Raising a lower bound with many small moment matrices: 4 electrons in 5 orbitals of ethylene beside beryllium dihydride, 1.90 Å apart

Ethylene beside beryllium dihydride, stacked in parallel 1.90 Å apart (atoms 1 to 6 are the first one's). Bond lengths in Å: C1–C2 1.32; C1–H4 1.08. We keep 4 electrons in 5 atom-centred combinations of RHF/6-31G orbitals, and freeze the other 18. They are 1 = sp(C1→H4), 2 = s(H4), 3 = p(C1), 4 = p(C2), 5 = sp(Be).

Let a_p and b_p remove an up and a down electron from orbital p, and E_pq = a_p†a_q + b_p†b_q. Then H = Σ h_pq E_pq + ½ Σ (pq|rs) (E_pq E_rs − δ_qr E_ps) is defined by these rounded integrals, with h_pq = h_qp and (pq|rs) = (qp|rs) = (rs|pq). Any others are set to zero. That can drop small repulsion integrals, apart from their mean field, which we add to h. With that and the rounding, this H is only a model of the active space. Energies are in millihartree.
h11 = −1877, h22 = −1468, h33 = −1752, h44 = −1358, h55 = −889, h12 = −431, h13 = −72, h14 = −21, h15 = −70, h23 = −33, h24 = −18, h25 = −47, h34 = −224, h35 = −172, h45 = −190
(11|11) = 808, (11|22) = 501, (11|33) = 620, (11|44) = 333, (11|55) = 270, (22|22) = 831, (22|33) = 375, (22|44) = 236, (22|55) = 219, (33|33) = 638, (33|44) = 366, (33|55) = 303, (44|44) = 639, (44|55) = 303, (55|55) = 436
(12|12) = 14, (13|13) = 67, (14|14) = 4, (15|15) = 3, (23|23) = 4, (34|34) = 13, (35|35) = 8, (45|45) = 8
(11|13) = 15, (11|14) = 14, (11|15) = 16, (11|23) = 10, (11|24) = 2, (11|35) = −8, (11|45) = 10, (22|12) = 24, (22|13) = 13, (22|14) = 9, (22|15) = 12, (22|23) = 6, (22|35) = 2, (22|45) = 5, (33|12) = −14, (33|13) = 21, (33|14) = 2, (33|15) = 12, (33|23) = 9, (33|24) = 3, (33|25) = −2, (33|34) = 15, (33|45) = 12, (44|12) = −7, (44|13) = −2, (44|14) = −7, (44|23) = 2, (44|24) = 3, (44|25) = −3, (44|34) = 15, (44|35) = 12, (55|13) = 22, (55|14) = −5, (55|15) = −5, (55|23) = 5, (55|25) = −8, (55|34) = 15, (55|35) = 21, (55|45) = 19
(12|13) = 3, (12|35) = 2, (13|14) = −4, (13|15) = −3, (13|34) = 6, (13|35) = 9, (13|45) = 2, (14|34) = −3, (34|35) = 4, (34|45) = 4, (35|45) = 4

E₀ is the lowest energy of this finite-basis H for 4 electrons with total spin 0. ⟨H⟩ is linear in the moments γ_pq = ⟨E_pq⟩ and Γ(pq|rs) = ⟨E_pq E_rs⟩ − δ_qr γ_ps, the spin-free one- and two-electron reduced density matrices (RDMs). As H is real, we can take the state to be real, with γ_pq = γ_qp and Γ(pq|rs) = Γ(rs|pq) = Γ(qp|sr). Minimizing ⟨H⟩ over all values of the moments that meet a chosen set of necessary conditions is a semidefinite program, and gives a lower bound (the variational 2-RDM method, or bootstrap).

Our operators are the excitations E_pq, the triplet excitations M_pq = √6 b_p†a_q, the singlet pairs S_pq = b_q a_p + b_p a_q, the triplet pairs T_pq = √6 a_q a_p, the hole pairs S† and T†, and c_p = √2 a_p and c†. The square roots only clear fractions. Averaging a state over all directions of its spin leaves γ and Γ unchanged, so we always do so, for trial states too. Then γ and Γ determine the averages of our operators' products, through ⟨a_p†a_q⟩ = γ_pq/2, ⟨a_p†b_r†b_s a_q⟩ = [2Γ(pq|rs) + Γ(ps|rq)]/6 and ⟨a_p†a_r†a_s a_q⟩ = [Γ(pq|rs) − Γ(ps|rq)]/6, and the same with a and b exchanged.

The N-representability conditions that we impose are:
- Sum rules, two for the number of electrons and one for the total spin: Σ γ_pp = 4, Σ_r Γ(pq|rr) = 3γ_pq and Σ_r Γ(pr|rq) = 0.
- The square O†O has ⟨O†O⟩ ≥ 0 for every real combination O of the operators in a chosen basis, so that their moment matrix ⟨A†B⟩ is positive semidefinite. It has a block for each type of operator, and the constant 1 counts as type E. Complete blocks give the P (S, T), Q (S†, T†) and G (E, M) conditions.

For a cubic operator O, the three-body terms cancel in the anticommutator {O†, O} = O†O + OO†, which we take as its square. So ⟨{O†, O}⟩ ≥ 0 is one more condition on the same moments (Erdahl). Cubic operators in the basis get blocks of their own, with entries ⟨{A†, B}⟩. The blocks Ec and Ma hold the products E_pq c_r (spin 1/2) and M_pq a_r (spin 3/2), and if complete they give the T2 condition. Sc and Ta hold S_pq c_r (spin 1/2) and T_pq a_r (spin 3/2), and give T1. Not all are independent, as S_pq c_r + S_qr c_p + S_rp c_q = 0.

This H is small enough to diagonalize, so we do that first. To make a trial state, we take the main kets of the exact lowest state, and optimize and round their amplitudes. This trial state, which we don't normalize, gives an upper bound. In its kets, pq creates the singlet pair a_p†b_q† + a_q†b_p†, and pp creates a_p†b_p†.
ψ = 500|12 34⟩ + 471|11 34⟩ + 390|11 44⟩ + 383|12 33⟩ + 376|12 44⟩ + 352|22 34⟩ + 346|11 33⟩ + 296|22 33⟩ + 270|11 45⟩ + 260|12 35⟩ + 252|11 35⟩ + 252|12 45⟩ + 252|22 44⟩ + 177|22 35⟩ + 162|22 45⟩ + 118|11 55⟩ + 107|12 55⟩ + 66|22 55⟩ + 53|15 34⟩ + 47|25 34⟩ + 42|15 33⟩ + 42|25 33⟩ + 35|15 44⟩ + 30|25 44⟩ − 27|13 55⟩ − 27|23 55⟩ − 25|14 55⟩ + 24|13 24⟩ − 21|33 44⟩ − 20|24 55⟩ − 15|33 45⟩ − 13|14 33⟩ + 12|13 25⟩ − 11|24 33⟩ − 9|11 22⟩ + 9|11 23⟩ − 9|13 22⟩ + 8|13 44⟩ − 6|15 22⟩ + 5|11 25⟩ + 5|23 44⟩ + 4|13 45⟩ + 4|34 55⟩
Its energy is U ≈ −5276.547, and its correlation energy, counted from the determinant of its most occupied natural orbitals, is 31. The orbitals hold 1.13, 0.86, 0.87, 0.86 and 0.28 electrons. By the gap we mean U minus the lower bound, and by a gain or loss a rise or fall of the lower bound. We also use E₀ to judge our progress and decide when to stop.

We start with every linear and quadratic operator in the basis. The bound is then −5277.759.

Small matrices are cheaper than large ones, so instead of enlarging that basis we now choose small sets of operators of one type, and require each set's own moment matrix to be positive semidefinite. Sets may overlap. A step can start a new set, extend one, or merge two, and its cost is the number of new entries below the diagonal. At each step we look for moves that would rule out the current minimizer, and shortlist them by cheap estimates that use ψ. We try each candidate by solving again, and keep the one that gains most for its cost. Those that we show or work through are picked afterwards: the best of each sort of move, and a random sample of the others. Choices are made before rounding, and ties or very near ties are broken arbitrarily. Gains, losses and computed bounds follow from the rounded gaps, so a very small gain or loss shows as zero. Moments, matrix entries, weights and other diagnostics are each rounded from unrounded values, so they can disagree in the last digits, or show as zero when small. Numbers are computed in floating point unless they are called proved. Proved bounds are rounded outwards, and the windows between them come from the printed numbers, as do percentages. By the minimizer we mean the optimal moments, taken near their analytic centre if they aren't unique.

Steps 1 to 8, showing only what we keep:
step | gap | choice | cost | gain
1 | 1.212 | start {S33c4, S44c3, S45c3} | 3 | 0.018
2 | 1.194 | add S24c3 to {S33c4, S44c3, S45c3} | 3 | 0.015
3 | 1.179 | start {S11c2, S22c1, S33c2, S44c1} | 6 | 0.020
4 | 1.159 | add S22c5 to {S11c2, S22c1, S33c2, S44c1} | 4 | 0.019
5 | 1.140 | add S45c1 to {S11c2, S22c1, S22c5, S33c2, S44c1} | 5 | 0.020
6 | 1.120 | add S12c3 to {S11c2, S22c1, S22c5, S33c2, S44c1, S45c1} | 6 | 0.016
7 | 1.104 | add S55c4 to {S24c3, S33c4, S44c3, S45c3} | 4 | 0.008
8 | 1.096 | add S24c1 to {S24c3, S33c4, S44c3, S45c3, S55c4} | 5 | 0.011

The dual solution is a certificate: it writes ⟨H⟩ as the bound plus nonnegative terms, such as weighted squares. A term's slack is its value in ψ, so the slacks add up to the gap and show where the bound, or ψ, falls short. In a tight certificate, an operator's square can therefore have a large weight only if the operator nearly annihilates ψ. A certificate's split into squares isn't unique, so squares that we quote in different places can come from different splits.

Step 9. The gap is 1.085. We try 18 candidates, and show 7.
Slack in each block or other part of the certificate, leaving out any that rounds to zero: E 0.55, M 0.18, S 0.03, S† 0.02, T 0.17, Sc 0.14.
The minimizer has Γ(34|43) = 0.4612 (0.4579 in ψ; coefficient 13 in ⟨H⟩, counting every term with this moment) and Γ(34|53) = 0.2421 (0.2391 in ψ; coefficient 8 in ⟨H⟩). For A = M43a4, B = M43a5 and C = M22a3,
⟨{A†, A}⟩ = 3γ44 − Γ(33|44) − 2Γ(34|43) − 3Γ(44|44) = 0.3743
⟨{A†, B}⟩ = Γ(33|45) − Γ(34|53) − 3Γ(44|45) = −0.55709, ⟨{B†, B}⟩ = 3γ44 − 2Γ(33|44) + Γ(33|55) − Γ(34|43) − Γ(35|53) − 2Γ(44|55) − Γ(45|54) = 0.8335
⟨{A†, C}⟩ = Γ(22|44) + 2Γ(24|42) = −0.052, ⟨{B†, C}⟩ = Γ(22|45) + 2Γ(24|52) = −0.025, ⟨{C†, C}⟩ = 3γ22 − 3Γ(22|22) − Γ(22|33) − 2Γ(23|32) = 1.67
So O = A + 0.67B + 0.04C has ⟨{O†, O}⟩ = −0.00087, against 0.0039 in ψ.
candidate | a violated O | ⟨{O†, O}⟩ | in ψ | cost | gain
merge {S11c2, S12c3, S22c1, S22c5, S33c2, S44c1, S45c1} and {S24c1, S24c3, S33c4, S44c3, S45c3, S55c4} | (no short one found with round coefficients and a sizeable violation) | – | – | 42 | 0.032
add S12c3 to {S24c1, S24c3, S33c4, S44c3, S45c3, S55c4} | (no short one found with round coefficients and a sizeable violation) | – | – | 6 | 0.005
add S22c4 to {S24c1, S24c3, S33c4, S44c3, S45c3, S55c4} | S44c3 + 0.78 S45c3 − 0.26 S33c4 − 0.19 S55c4 − 0.05 S24c1 + 0.02 S22c4 | −0.00026 | 0.0032 | 6 | 0.017
add S44c2 to {S24c1, S24c3, S33c4, S44c3, S45c3, S55c4} | (no short one found with round coefficients and a sizeable violation) | – | – | 6 | 0.005
start {M11a4, M11a5, M33a4, M33a5} | M33a4 + 0.52 M33a5 − 0.04 M11a4 − 0.02 M11a5 | −0.00056 | 0.0038 | 6 | 0.004
start {M21a4, M22a3, M43a4, M43a5} | M43a4 + 0.67 M43a5 + 0.06 M22a3 − 0.03 M21a4 | −0.0012 | 0.0038 | 6 | 0.009
start {M22a3, M43a4, M43a5} | M43a4 + 0.67 M43a5 + 0.04 M22a3 | −0.00087 | 0.0039 | 3 | 0.005
We add S22c4 to {S24c1, S24c3, S33c4, S44c3, S45c3, S55c4}.

Step 10. The gap is 1.068. We try 18 candidates, and show 6.
Terms with most slack, taking at most one from each block: the square of E25 + 0.97 E13 + 0.67 E24 + 0.72 + … with weight 38 has 0.39; the square of T12 + 0.13 T35 + 0.11 T45 + 0.1 T15 + … with weight 137 has 0.14; the square of M45 + 0.78 M33 − 0.73 M22 − 0.6 M11 + … with weight 8.5 has 0.09.
candidate | a violated O | ⟨{O†, O}⟩ | in ψ | cost | gain
merge {S11c2, S12c3, S22c1, S22c5, S33c2, S44c1, S45c1} and {S22c4, S24c1, S24c3, S33c4, S44c3, S45c3, S55c4} | (no short one found with round coefficients and a sizeable violation) | – | – | 49 | 0.030
add S34c1 to {S11c2, S12c3, S22c1, S22c5, S33c2, S44c1, S45c1} | S22c1 + 0.11 S22c5 − 0.05 S33c2 + 0.03 S34c1 − 0.02 S12c3 + 0.015 S44c1 | −0.00016 | 0.0019 | 7 | 0.006
add S11c3 to {S22c4, S24c1, S24c3, S33c4, S44c3, S45c3, S55c4} | (no short one found with round coefficients and a sizeable violation) | – | – | 7 | 0.007
add S14c3 to {S22c4, S24c1, S24c3, S33c4, S44c3, S45c3, S55c4} | (no short one found with round coefficients and a sizeable violation) | – | – | 7 | 0.015
add S33c2 to {S22c4, S24c1, S24c3, S33c4, S44c3, S45c3, S55c4} | (no short one found with round coefficients and a sizeable violation) | – | – | 7 | 0.006
start {M21a4, M22a3, M43a4, M43a5} | M43a4 + 0.67 M43a5 + 0.06 M22a3 − 0.03 M21a4 | −0.0010 | 0.0038 | 6 | 0.006
We add S14c3 to {S22c4, S24c1, S24c3, S33c4, S44c3, S45c3, S55c4}.

Step 11. The gap is 1.053. We try 18 candidates, and show 6.
The minimizer has Γ(34|43) = 0.4611 (0.4579 in ψ; coefficient 13 in ⟨H⟩) and Γ(34|53) = 0.2422 (0.2391 in ψ; coefficient 8 in ⟨H⟩). For A = M43a4, B = M43a5 and C = M22a3,
⟨{A†, A}⟩ = 3γ44 − Γ(33|44) − 2Γ(34|43) − 3Γ(44|44) = 0.3742
⟨{A†, B}⟩ = Γ(33|45) − Γ(34|53) − 3Γ(44|45) = −0.55720, ⟨{B†, B}⟩ = 3γ44 − 2Γ(33|44) + Γ(33|55) − Γ(34|43) − Γ(35|53) − 2Γ(44|55) − Γ(45|54) = 0.8340
⟨{A†, C}⟩ = Γ(22|44) + 2Γ(24|42) = −0.052, ⟨{B†, C}⟩ = Γ(22|45) + 2Γ(24|52) = −0.025, ⟨{C†, C}⟩ = 3γ22 − 3Γ(22|22) − Γ(22|33) − 2Γ(23|32) = 1.67
So O = A + 0.67B + 0.04C has ⟨{O†, O}⟩ = −0.00089, against 0.0039 in ψ.
candidate | a violated O | ⟨{O†, O}⟩ | in ψ | cost | gain
merge {S11c2, S12c3, S22c1, S22c5, S33c2, S44c1, S45c1} and {S14c3, S22c4, S24c1, S24c3, S33c4, S44c3, S45c3, S55c4} | (no short one found with round coefficients and a sizeable violation) | – | – | 56 | 0.046
add S34c2 to {S11c2, S12c3, S22c1, S22c5, S33c2, S44c1, S45c1} | S22c1 + 0.11 S22c5 + 0.07 S34c2 − 0.06 S44c1 − 0.02 S12c3 − 0.02 S45c1 | −0.00015 | 0.0016 | 7 | 0.003
add S33c5 to {S14c3, S22c4, S24c1, S24c3, S33c4, S44c3, S45c3, S55c4} | (no short one found with round coefficients and a sizeable violation) | – | – | 8 | 0.007
add S34c5 to {S14c3, S22c4, S24c1, S24c3, S33c4, S44c3, S45c3, S55c4} | (no short one found with round coefficients and a sizeable violation) | – | – | 8 | 0.012
add S55c3 to {S14c3, S22c4, S24c1, S24c3, S33c4, S44c3, S45c3, S55c4} | (no short one found with round coefficients and a sizeable violation) | – | – | 8 | 0.004
start {M22a3, M43a4, M43a5} | M43a4 + 0.67 M43a5 + 0.04 M22a3 | −0.00089 | 0.0039 | 3 | 0.006
We start {M22a3, M43a4, M43a5}.

Step 12. The gap is 1.047. We try 18 candidates, and show 5.
The minimizer has Γ(34|43) = 0.4608 (0.4579 in ψ; coefficient 13 in ⟨H⟩) and Γ(34|53) = 0.2421 (0.2391 in ψ; coefficient 8 in ⟨H⟩). For A = M43a4, B = M43a5, C = M22a3 and D = M42a4,
⟨{A†, A}⟩ = 3γ44 − Γ(33|44) − 2Γ(34|43) − 3Γ(44|44) = 0.37450
⟨{A†, B}⟩ = Γ(33|45) − Γ(34|53) − 3Γ(44|45) = −0.55681, ⟨{B†, B}⟩ = 3γ44 − 2Γ(33|44) + Γ(33|55) − Γ(34|43) − Γ(35|53) − 2Γ(44|55) − Γ(45|54) = 0.8340
⟨{A†, C}⟩ = Γ(22|44) + 2Γ(24|42) = −0.0517, ⟨{B†, C}⟩ = Γ(22|45) + 2Γ(24|52) = −0.024, ⟨{C†, C}⟩ = 3γ22 − 3Γ(22|22) − Γ(22|33) − 2Γ(23|32) = 1.67
⟨{A†, D}⟩ = −Γ(23|44) − 2Γ(24|43) = 0.052, ⟨{B†, D}⟩ = Γ(23|45) − Γ(25|43) = −0.135, ⟨{C†, D}⟩ = −Γ(23|44) − 2Γ(24|43) = 0.05, ⟨{D†, D}⟩ = 3γ44 − Γ(22|44) − 2Γ(24|42) − 3Γ(44|44) = 1.81
So O = A + 0.67B + 0.04C + 0.02D has ⟨{O†, O}⟩ = −0.00073, against 0.0033 in ψ.
candidate | a violated O | ⟨{O†, O}⟩ | in ψ | cost | gain
add M11a3 to {M22a3, M43a4, M43a5} | M43a4 + 0.67 M43a5 + 0.23 M22a3 + 0.18 M11a3 | −0.0010 | 0.0043 | 3 | 0.017
add M31a4 to {M22a3, M43a4, M43a5} | M43a4 + 0.67 M43a5 + 0.04 M22a3 − 0.02 M31a4 | −0.00043 | 0.0036 | 3 | 0.007
add M42a4 to {M22a3, M43a4, M43a5} | M43a4 + 0.67 M43a5 + 0.04 M22a3 + 0.02 M42a4 | −0.00073 | 0.0033 | 3 | 0.014
add M44a5 to {M22a3, M43a4, M43a5} | M43a4 + 0.47 M43a5 − 0.16 M44a5 + 0.04 M22a3 | −0.0011 | 0.0026 | 3 | 0.028
start {M11a4, M22a3, M31a2, M41a2} | M41a2 − 0.9 M31a2 − 0.03 M11a4 − 0.03 M22a3 | −0.0011 | 0.0022 | 6 | 0.005
We add M44a5 to {M22a3, M43a4, M43a5}.

Step 13. The gap is 1.019. We try 18 candidates, and show 8.
The minimizer has Γ(12|21) = 0.573 (0.569 in ψ; coefficient 14 in ⟨H⟩) and Γ(14|41) = −0.466 (−0.473 in ψ; coefficient 4 in ⟨H⟩). For A = M41a2, B = M31a2, C = M11a3 and D = M11a4,
⟨{A†, A}⟩ = 3γ44 + Γ(11|22) − 2Γ(11|44) − Γ(12|21) − Γ(14|41) − 2Γ(22|44) − Γ(24|42) = 0.01170
⟨{A†, B}⟩ = 3γ34 − 2Γ(11|34) − Γ(13|41) − 2Γ(22|34) − Γ(23|42) = 0.01250, ⟨{B†, B}⟩ = 3γ33 + Γ(11|22) − 2Γ(11|33) − Γ(12|21) − Γ(13|31) − 2Γ(22|33) − Γ(23|32) = 0.01627
⟨{A†, C}⟩ = −Γ(13|24) − 2Γ(14|23) = −0.0332, ⟨{B†, C}⟩ = −3Γ(13|23) = 0.0282, ⟨{C†, C}⟩ = 3γ11 − 3Γ(11|11) − Γ(11|33) − 2Γ(13|31) = 1.79
⟨{A†, D}⟩ = −3Γ(14|24) = 0.013, ⟨{B†, D}⟩ = −2Γ(13|24) − Γ(14|23) = −0.033, ⟨{C†, D}⟩ = −Γ(11|34) − 2Γ(13|41) = 0.00, ⟨{D†, D}⟩ = 3γ11 − 3Γ(11|11) − Γ(11|44) − 2Γ(14|41) = 1.68
So O = A − 0.9B + 0.03C − 0.02D has ⟨{O†, O}⟩ = −0.00056, against 0.0021 in ψ.
candidate | a violated O | ⟨{O†, O}⟩ | in ψ | cost | gain
merge {S11c2, S12c3, S22c1, S22c5, S33c2, S44c1, S45c1} and {S14c3, S22c4, S24c1, S24c3, S33c4, S44c3, S45c3, S55c4} | (no short one found with round coefficients and a sizeable violation) | – | – | 56 | 0.055
add M12a4 to {M22a3, M43a4, M43a5, M44a5} | M43a4 + 0.5 M43a5 − 0.13 M44a5 + 0.05 M22a3 + 0.02 M12a4 | −0.00011 | 0.0025 | 4 | 0.005
add M34a5 to {M22a3, M43a4, M43a5, M44a5} | M43a4 + 0.65 M43a5 + 0.24 M34a5 − 0.2 M44a5 + 0.04 M22a3 | −0.00046 | 0.0028 | 4 | 0.012
add M53a5 to {M22a3, M43a4, M43a5, M44a5} | M43a4 + 0.47 M43a5 − 0.1 M44a5 + 0.1 M53a5 + 0.04 M22a3 | −0.00024 | 0.0025 | 4 | 0.010
add S13c2 to {S14c3, S22c4, S24c1, S24c3, S33c4, S44c3, S45c3, S55c4} | (no short one found with round coefficients and a sizeable violation) | – | – | 8 | 0.007
add S23c1 to {S14c3, S22c4, S24c1, S24c3, S33c4, S44c3, S45c3, S55c4} | (no short one found with round coefficients and a sizeable violation) | – | – | 8 | 0.009
add S34c5 to {S14c3, S22c4, S24c1, S24c3, S33c4, S44c3, S45c3, S55c4} | (no short one found with round coefficients and a sizeable violation) | – | – | 8 | 0.016
start {M11a3, M11a4, M31a2, M41a2} | M41a2 − 0.9 M31a2 + 0.03 M11a3 − 0.02 M11a4 | −0.00056 | 0.0021 | 6 | 0.002
We add M34a5 to {M22a3, M43a4, M43a5, M44a5}.

Step 14. The gap is 1.007. We try 18 candidates, and show 7.
The minimizer has Γ(14|41) = −0.466 (−0.473 in ψ; coefficient 4 in ⟨H⟩) and Γ(12|21) = 0.572 (0.569 in ψ; coefficient 14 in ⟨H⟩). For A = M41a2, B = M31a2, C = M22a3 and D = M11a4,
⟨{A†, A}⟩ = 3γ44 + Γ(11|22) − 2Γ(11|44) − Γ(12|21) − Γ(14|41) − 2Γ(22|44) − Γ(24|42) = 0.01175
⟨{A†, B}⟩ = 3γ34 − 2Γ(11|34) − Γ(13|41) − 2Γ(22|34) − Γ(23|42) = 0.01252, ⟨{B†, B}⟩ = 3γ33 + Γ(11|22) − 2Γ(11|33) − Γ(12|21) − Γ(13|31) − 2Γ(22|33) − Γ(23|32) = 0.01628
⟨{A†, C}⟩ = 2Γ(13|24) + Γ(14|23) = 0.0332, ⟨{B†, C}⟩ = 3Γ(13|23) = −0.0287, ⟨{C†, C}⟩ = 3γ22 − 3Γ(22|22) − Γ(22|33) − 2Γ(23|32) = 1.67
⟨{A†, D}⟩ = −3Γ(14|24) = 0.012, ⟨{B†, D}⟩ = −2Γ(13|24) − Γ(14|23) = −0.033, ⟨{C†, D}⟩ = 0, ⟨{D†, D}⟩ = 3γ11 − 3Γ(11|11) − Γ(11|44) − 2Γ(14|41) = 1.68
So O = A − 0.9B − 0.03C − 0.02D has ⟨{O†, O}⟩ = −0.00063, against 0.0021 in ψ.
candidate | a violated O | ⟨{O†, O}⟩ | in ψ | cost | gain
merge {S11c2, S12c3, S22c1, S22c5, S33c2, S44c1, S45c1} and {S14c3, S22c4, S24c1, S24c3, S33c4, S44c3, S45c3, S55c4} | (no short one found with round coefficients and a sizeable violation) | – | – | 56 | 0.059
add M11a3 to {M22a3, M34a5, M43a4, M43a5, M44a5} | M43a4 + 0.78 M43a5 + 0.33 M34a5 + 0.25 M22a3 + 0.2 M11a3 − 0.18 M44a5 | −0.00094 | 0.0036 | 5 | 0.025
add M52a4 to {M22a3, M34a5, M43a4, M43a5, M44a5} | M43a4 + 0.74 M43a5 + 0.33 M34a5 − 0.2 M44a5 + 0.04 M22a3 − 0.02 M52a4 | −0.00040 | 0.0028 | 5 | 0.012
add S12c3 to {S14c3, S22c4, S24c1, S24c3, S33c4, S44c3, S45c3, S55c4} | (no short one found with round coefficients and a sizeable violation) | – | – | 8 | 0.009
add S13c2 to {S14c3, S22c4, S24c1, S24c3, S33c4, S44c3, S45c3, S55c4} | (no short one found with round coefficients and a sizeable violation) | – | – | 8 | 0.007
add S23c1 to {S14c3, S22c4, S24c1, S24c3, S33c4, S44c3, S45c3, S55c4} | (no short one found with round coefficients and a sizeable violation) | – | – | 8 | 0.009
start {M11a4, M22a3, M31a2, M41a2} | M41a2 − 0.9 M31a2 − 0.03 M22a3 − 0.02 M11a4 | −0.00063 | 0.0021 | 6 | 0.003
We add M11a3 to {M22a3, M34a5, M43a4, M43a5, M44a5}.

Step 15. The gap is 0.982. We try 19 candidates, and show 7.
candidate | a violated O | ⟨{O†, O}⟩ | in ψ | cost | gain
merge {S11c2, S12c3, S22c1, S22c5, S33c2, S44c1, S45c1} and {S14c3, S22c4, S24c1, S24c3, S33c4, S44c3, S45c3, S55c4} | (no short one found with round coefficients and a sizeable violation) | – | – | 56 | 0.060
add M14a5 to {M11a3, M22a3, M34a5, M43a4, M43a5, M44a5} | (no short one found with round coefficients and a sizeable violation) | – | – | 6 | 0.009
add M24a5 to {M11a3, M22a3, M34a5, M43a4, M43a5, M44a5} | (no short one found with round coefficients and a sizeable violation) | – | – | 6 | 0.011
add M53a4 to {M11a3, M22a3, M34a5, M43a4, M43a5, M44a5} | M43a4 + 0.8 M53a4 + 0.72 M43a5 + 0.5 M22a3 + 0.43 M11a3 − 0.14 M44a5 | −0.0013 | 0.0056 | 6 | 0.036
add S14c2 to {S11c2, S12c3, S22c1, S22c5, S33c2, S44c1, S45c1} | S11c2 − S22c1 + 0.05 S14c2 + 0.05 S33c2 − 0.03 S45c1 − 0.02 S44c1 | −0.00018 | 0.0017 | 7 | 0.006
add S23c1 to {S14c3, S22c4, S24c1, S24c3, S33c4, S44c3, S45c3, S55c4} | (no short one found with round coefficients and a sizeable violation) | – | – | 8 | 0.011
add S34c5 to {S14c3, S22c4, S24c1, S24c3, S33c4, S44c3, S45c3, S55c4} | (no short one found with round coefficients and a sizeable violation) | – | – | 8 | 0.019
We add M53a4 to {M11a3, M22a3, M34a5, M43a4, M43a5, M44a5}.

Step 16. The gap is 0.946. We try 18 candidates, and show 8.
candidate | a violated O | ⟨{O†, O}⟩ | in ψ | cost | gain
merge {S11c2, S12c3, S22c1, S22c5, S33c2, S44c1, S45c1} and {S14c3, S22c4, S24c1, S24c3, S33c4, S44c3, S45c3, S55c4} | (no short one found with round coefficients and a sizeable violation) | – | – | 56 | 0.063
add S12c4 to {S11c2, S12c3, S22c1, S22c5, S33c2, S44c1, S45c1} | (no short one found with round coefficients and a sizeable violation) | – | – | 7 | 0.005
add S14c2 to {S11c2, S12c3, S22c1, S22c5, S33c2, S44c1, S45c1} | S11c2 − S22c1 + 0.05 S14c2 + 0.05 S33c2 − 0.03 S45c1 − 0.024 S44c1 | −0.00015 | 0.0018 | 7 | 0.007
add S34c1 to {S11c2, S12c3, S22c1, S22c5, S33c2, S44c1, S45c1} | S22c1 + 0.11 S22c5 − 0.054 S33c2 + 0.036 S34c1 − 0.02 S12c3 + 0.017 S44c1 | −0.000073 | 0.0019 | 7 | 0.008
add S34c2 to {S11c2, S12c3, S22c1, S22c5, S33c2, S44c1, S45c1} | S22c1 + 0.11 S22c5 + 0.085 S34c2 − 0.07 S44c1 − 0.023 S12c3 − 0.02 S45c1 | −0.00015 | 0.0017 | 7 | 0.007
add S12c3 to {S14c3, S22c4, S24c1, S24c3, S33c4, S44c3, S45c3, S55c4} | (no short one found with round coefficients and a sizeable violation) | – | – | 8 | 0.012
add S33c5 to {S14c3, S22c4, S24c1, S24c3, S33c4, S44c3, S45c3, S55c4} | (no short one found with round coefficients and a sizeable violation) | – | – | 8 | 0.011
add S34c5 to {S14c3, S22c4, S24c1, S24c3, S33c4, S44c3, S45c3, S55c4} | (no short one found with round coefficients and a sizeable violation) | – | – | 8 | 0.022
We add S34c5 to {S14c3, S22c4, S24c1, S24c3, S33c4, S44c3, S45c3, S55c4}.

Step 17. The gap is 0.924. We try 19 candidates, and show 7.
candidate | a violated O | ⟨{O†, O}⟩ | in ψ | cost | gain
merge {S11c2, S12c3, S22c1, S22c5, S33c2, S44c1, S45c1} and {S14c3, S22c4, S24c1, S24c3, S33c4, S34c5, S44c3, S45c3, S55c4} | (no short one found with round coefficients and a sizeable violation) | – | – | 63 | 0.060
add M12a5 to {M11a3, M22a3, M34a5, M43a4, M43a5, M44a5, M53a4} | (no short one found with round coefficients and a sizeable violation) | – | – | 7 | 0.008
add M31a2 to {M11a3, M22a3, M34a5, M43a4, M43a5, M44a5, M53a4} | (no short one found with round coefficients and a sizeable violation) | – | – | 7 | 0.009
add S12c5 to {S11c2, S12c3, S22c1, S22c5, S33c2, S44c1, S45c1} | (no short one found with round coefficients and a sizeable violation) | – | – | 7 | 0.005
add S14c2 to {S11c2, S12c3, S22c1, S22c5, S33c2, S44c1, S45c1} | S11c2 − S22c1 + 0.05 S14c2 + 0.05 S33c2 − 0.03 S45c1 − 0.02 S44c1 | −0.00019 | 0.0017 | 7 | 0.008
add S13c2 to {S14c3, S22c4, S24c1, S24c3, S33c4, S34c5, S44c3, S45c3, S55c4} | (no short one found with round coefficients and a sizeable violation) | – | – | 9 | 0.010
add S23c1 to {S14c3, S22c4, S24c1, S24c3, S33c4, S34c5, S44c3, S45c3, S55c4} | (no short one found with round coefficients and a sizeable violation) | – | – | 9 | 0.014
We add S23c1 to {S14c3, S22c4, S24c1, S24c3, S33c4, S34c5, S44c3, S45c3, S55c4}.

Step 18. The gap is 0.910. We try 19 candidates, and show 5.
candidate | a violated O | ⟨{O†, O}⟩ | in ψ | cost | gain
merge {S11c2, S12c3, S22c1, S22c5, S33c2, S44c1, S45c1} and {S14c3, S22c4, S23c1, S24c1, S24c3, S33c4, S34c5, S44c3, S45c3, S55c4} | (no short one found with round coefficients and a sizeable violation) | – | – | 70 | 0.057
add S12c4 to {S11c2, S12c3, S22c1, S22c5, S33c2, S44c1, S45c1} | S11c2 − S22c1 + 0.05 S33c2 − 0.03 S45c1 − 0.024 S44c1 − 0.023 S12c4 | −0.000073 | 0.0017 | 7 | 0.006
add S12c5 to {S11c2, S12c3, S22c1, S22c5, S33c2, S44c1, S45c1} | (no short one found with round coefficients and a sizeable violation) | – | – | 7 | 0.004
add S11c3 to {S14c3, S22c4, S23c1, S24c1, S24c3, S33c4, S34c5, S44c3, S45c3, S55c4} | (no short one found with round coefficients and a sizeable violation) | – | – | 10 | 0.038
add S22c3 to {S14c3, S22c4, S23c1, S24c1, S24c3, S33c4, S34c5, S44c3, S45c3, S55c4} | (no short one found with round coefficients and a sizeable violation) | – | – | 10 | 0.020
We add S11c3 to {S14c3, S22c4, S23c1, S24c1, S24c3, S33c4, S34c5, S44c3, S45c3, S55c4}.

Step 19. The gap is 0.872. We try 20 candidates, and show 7.
candidate | a violated O | ⟨{O†, O}⟩ | in ψ | cost | gain
merge {S11c2, S12c3, S22c1, S22c5, S33c2, S44c1, S45c1} and {S11c3, S14c3, S22c4, S23c1, S24c1, S24c3, S33c4, S34c5, S44c3, S45c3, S55c4} | (no short one found with round coefficients and a sizeable violation) | – | – | 77 | 0.067
add M11a5 to {M11a3, M22a3, M34a5, M43a4, M43a5, M44a5, M53a4} | (no short one found with round coefficients and a sizeable violation) | – | – | 7 | 0.006
add M12a5 to {M11a3, M22a3, M34a5, M43a4, M43a5, M44a5, M53a4} | (no short one found with round coefficients and a sizeable violation) | – | – | 7 | 0.009
add S34c1 to {S11c2, S12c3, S22c1, S22c5, S33c2, S44c1, S45c1} | S22c1 + 0.11 S22c5 − 0.054 S33c2 + 0.04 S34c1 − 0.02 S12c3 + 0.015 S44c1 | −0.00013 | 0.0018 | 7 | 0.011
add S34c2 to {S11c2, S12c3, S22c1, S22c5, S33c2, S44c1, S45c1} | (no short one found with round coefficients and a sizeable violation) | – | – | 7 | 0.005
add S23c5 to {S11c3, S14c3, S22c4, S23c1, S24c1, S24c3, S33c4, S34c5, S44c3, S45c3, S55c4} | (no short one found with round coefficients and a sizeable violation) | – | – | 11 | 0.009
add S44c1 to {S11c3, S14c3, S22c4, S23c1, S24c1, S24c3, S33c4, S34c5, S44c3, S45c3, S55c4} | (no short one found with round coefficients and a sizeable violation) | – | – | 11 | 0.011
We add S34c1 to {S11c2, S12c3, S22c1, S22c5, S33c2, S44c1, S45c1}.

Step 20. The gap is 0.861. We try 22 candidates, and show 7.
candidate | a violated O | ⟨{O†, O}⟩ | in ψ | cost | gain
merge {S11c3, S14c3, S22c4, S23c1, S24c1, S24c3, S33c4, S34c5, S44c3, S45c3, S55c4} and {S11c2, S12c3, S22c1, S22c5, S33c2, S34c1, S44c1, S45c1} | (no short one found with round coefficients and a sizeable violation) | – | – | 88 | 0.180
add M11a2 to {M11a3, M22a3, M34a5, M43a4, M43a5, M44a5, M53a4} | (no short one found with round coefficients and a sizeable violation) | – | – | 7 | 0.009
add S13c2 to {S11c3, S14c3, S22c4, S23c1, S24c1, S24c3, S33c4, S34c5, S44c3, S45c3, S55c4} | (no short one found with round coefficients and a sizeable violation) | – | – | 11 | 0.013
add S14c5 to {S11c3, S14c3, S22c4, S23c1, S24c1, S24c3, S33c4, S34c5, S44c3, S45c3, S55c4} | (no short one found with round coefficients and a sizeable violation) | – | – | 11 | 0.017
add S24c5 to {S11c3, S14c3, S22c4, S23c1, S24c1, S24c3, S33c4, S34c5, S44c3, S45c3, S55c4} | (no short one found with round coefficients and a sizeable violation) | – | – | 11 | 0.014
add S23c1 to {S11c2, S12c3, S22c1, S22c5, S33c2, S34c1, S44c1, S45c1} | S22c1 − 0.67 S23c1 − 0.38 S12c3 − 0.12 S33c2 + 0.113 S22c5 + 0.1 S34c1 | −0.00029 | 0.0032 | 8 | 0.002
add S55c2 to {S11c2, S12c3, S22c1, S22c5, S33c2, S34c1, S44c1, S45c1} | (no short one found with round coefficients and a sizeable violation) | – | – | 8 | 0.010
We merge {S11c3, S14c3, S22c4, S23c1, S24c1, S24c3, S33c4, S34c5, S44c3, S45c3, S55c4} and {S11c2, S12c3, S22c1, S22c5, S33c2, S34c1, S44c1, S45c1}.

We stop here to keep the program small. We end with 2 sets and 192 entries, for which the bound is −5277.228 and the gap is 0.681:
set | loss if removed
M11a3, M22a3, M34a5, M43a4, M43a5, M44a5, M53a4 | 0.072
S11c2, S11c3, S12c3, S14c3, S22c1, S22c4, S22c5, S23c1, S24c1, S24c3, S33c2, S33c4, S34c1, S34c5, S44c1, S44c3, S45c1, S45c3, S55c4 | 0.487

Completing every cubic block would leave a gap of 0.025.

The sum-of-squares certificate for the conditions that we chose, rounded to rational numbers and verified in exact arithmetic, proves E₀ ≥ −5277.229. These are some of its main squares:
weight | operator | slack
247 | E11 − 0.66 E12 + 0.49 E33 − 1.16 + … | 0.05
89 | S12 − 0.69 S22 − 0.53 S11 − 0.11 S33 + … | 0.004
96 | S23c1 + 0.61 S12c3 − 0.25 S14c3 − 0.23 S34c1 + … | 0.10
51 | S22c1 − 0.51 S11c2 + 0.31 S44c3 + 0.19 S45c3 + … | 0.05
39 | S44c3 + 0.69 S45c3 − 0.25 S33c4 − 0.24 S24c1 + … | 0.04
20 | M43a4 + 0.98 M43a5 + 0.51 M53a4 + 0.46 M22a3 + … | 0.09
The operator S12 − 0.9 S11 takes an electron from the antibonding combination of s(H4) and sp(C1→H4), φ2 − 0.9φ1 (where φ_p is orbital p), which holds only 0.018 electrons. So its square averages to only 0.017 in ψ, against 1.1 for S12 alone.
To see why S23c1 and S12c3 go together, note that (S23c1)†|12 34⟩ = −0.5 (S12c3)†|12 34⟩ and (S23c1)†|13 24⟩ = −0.5 (S12c3)†|12 34⟩. In ψ, |12 34⟩ and |13 24⟩ have amplitudes 500 and 24, so they cancel in the adjoint of S23c1 + 0.52 S12c3. Its square averages to 0.0091 in ψ, against 0.63 for S23c1 alone.
Note that (M43a4)†|12 45⟩ = −(M43a5)†|12 44⟩. These kets have amplitudes 252 and 376 in ψ, so they cancel in the adjoint of M43a4 + 0.67 M43a5. Its square averages to 0.0054 in ψ, against 0.38 for M43a4 alone.

With the trial state, we have proved −5277.229 ≤ E₀ ≤ −5276.546, a window of 0.683, or 2.2% of ψ's correlation energy. Our earlier diagonalization gave E₀ ≈ −5276.569, so the lower bound is off by 0.660 and the upper by 0.023.